Rabi model with a Kerr term: lowest level of a sector

A doublet (σz = ±1, σ₊ = σ₋† = |↑⟩⟨↓|) couples to an untruncated oscillator a. In units of a's quantum,
H = a†a + 0.25σz + 0.25a†²a² + 0.4(a + a†)(σ₊ + σ₋).
Enclose the lowest energy E among the states that H connects to |0,↑⟩ (no quanta).

Bounds are rounded outwards (lower ones down, upper ones up). Gaps, misses and percentage errors come from the printed numbers.

aσ₋ annihilates |0,↑⟩, and a†σ₋ and a†σ₊ alternately generate |0,↑⟩, |1,↓⟩, |2,↑⟩, |3,↓⟩, |4,↑⟩, …. In this chain d(n) = ⟨n|H|n⟩ and β(n) = ⟨n−1|H|n⟩², counting sites from 0.
|2j,↑⟩: d(2j) = 2j + 0.25 + 0.25(2j)(2j−1) = j² + 1.5j + 0.25, β(2j) = 0.16(2j).
|2j+1,↓⟩: d(2j+1) = (2j+1) − 0.25 + 0.25(2j+1)(2j) = j² + 2.5j + 0.75, β(2j+1) = 0.16(2j+1).
Thus d = 0.25, 0.75, 2.75, 4.25, 7.25, 9.75, 13.75, 17.25, … and β = 0, 0.16, 0.32, 0.48, 0.64, 0.8, 0.96, 1.12, ….

For any weight q > 0, a link can lower the energy by at most qψ(n)² + (β/q)ψ(n−1)², by a completed square. So H ≥ diag R, with R(n) = d(n) − q(n) − β(n+1)/q(n+1) and q(0) = 0. The weights q(2j) = 1.25(2j) and q(2j+1) = 0.625(2j+1) give
R(2j) = j² + 1.5j + 0.25 − 1.25(2j) − 0.256 = j² − j − 0.006,
R(2j+1) = j² + 2.5j + 0.75 − 0.625(2j+1) − 0.128 = j² + 1.25j − 0.003.
So R = −0.006, −0.003, −0.006, 2.247, 1.994, … and E ≥ R(0) = −0.006.

Now keep sites 0 to 3 exact. For the tail, q(2j) = 1.25(2j) and q(2j+1) = 1.25(2j+1) give
R(2j) = j² + 1.5j + 0.25 − 1.25(2j) − 0.128 = j² − j + 0.122,
R(2j+1) = j² + 2.5j + 0.75 − 1.25(2j+1) − 0.128 = j² − 0.628.
Beyond site 3, R(n) ≥ R(4) = 2.122 ≥ x = −0.0034, so there the pivots of H − x, eliminated inwards by p(n) = d(n) − x − β(n+1)/p(n+1), are at least q(n). From q(4) = 5, rounding down:
p(3): 4.2534 − 0.64/5 → 4.1254
p(2): 2.7534 − 0.48/4.1254 → 2.637
p(1): 0.7534 − 0.32/2.637 → 0.632
p(0): 0.2534 − 0.16/0.632 → 0.0002
All are positive, so E ≥ −0.0034. The state ψ = (50, −32, 7, −1) has Σψ² = 3574 and Σdψ² = 625 + 768 + 134.75 + 4.25 = 1532, and the links subtract 2(1600√0.16 + 224√0.32 + 7√0.48) ≥ 1543.12, so ⟨H⟩ ≤ (1532 − 1543.12)/3574 ≤ −0.0031.

The coupling lowers the level by S = d(0) − E ≈ 0.253. Each row is a separate certificate, whose pivots keep more digits than the worked ones.
last site kept | lower (pivots) | upper (chain cut there) | gap/S | time
1 | −0.006 | 0.029 | 0.14 | 2 ms
2 | −0.0034 | −0.0017 | 0.0067 | 2 ms
3 | −0.003220 | −0.003173 | 1.9e-4 | 3 ms
4 | −0.00320558 | −0.00320500 | 2.3e-6 | 4 ms
5 | −0.0032053683 | −0.0032053633 | 2.0e-8 | 4 ms

The bound −0.006 misses by 1.1% of S, of which 60% is ⟨R⟩ − R(0) and 40% the dropped squares. Uncertified, ⟨a†a⟩ ≈ 0.309 and ⟨σz⟩ ≈ 0.435.

Second-order perturbation theory about site 0 gives 0.25 − 0.16/0.5 ≈ −0.070, which is too low by 26% of S. Fourth order adds (0.16/0.5²)(0.16/0.5 − 0.32/2.5) ≈ 0.123, and the sum, 0.053, is too high by 22% of S. Without the even links (rotating-wave approximation) the lowest level is in the pair |0,↑⟩, |1,↓⟩, at 0.5 − √(0.25² + 0.16) ≈ 0.0283, which is too high by 12% of S.

With the couplings scaled by λ, new round weights, and the miss and S taken from each row's upper bound:
λ | bound from the least R | E | its miss/S
0.25 | 0.230000 | [0.230452, 0.230453] | 2.3%
0.5 | 0.17000 | [0.17624, 0.17625] | 8.5%
1.5 | −0.2880 | [−0.2430, −0.2429] | 9.1%
2 | −0.5620 | [−0.5256, −0.5255] | 4.7%
3 | −1.350 | [−1.197, −1.196] | 11%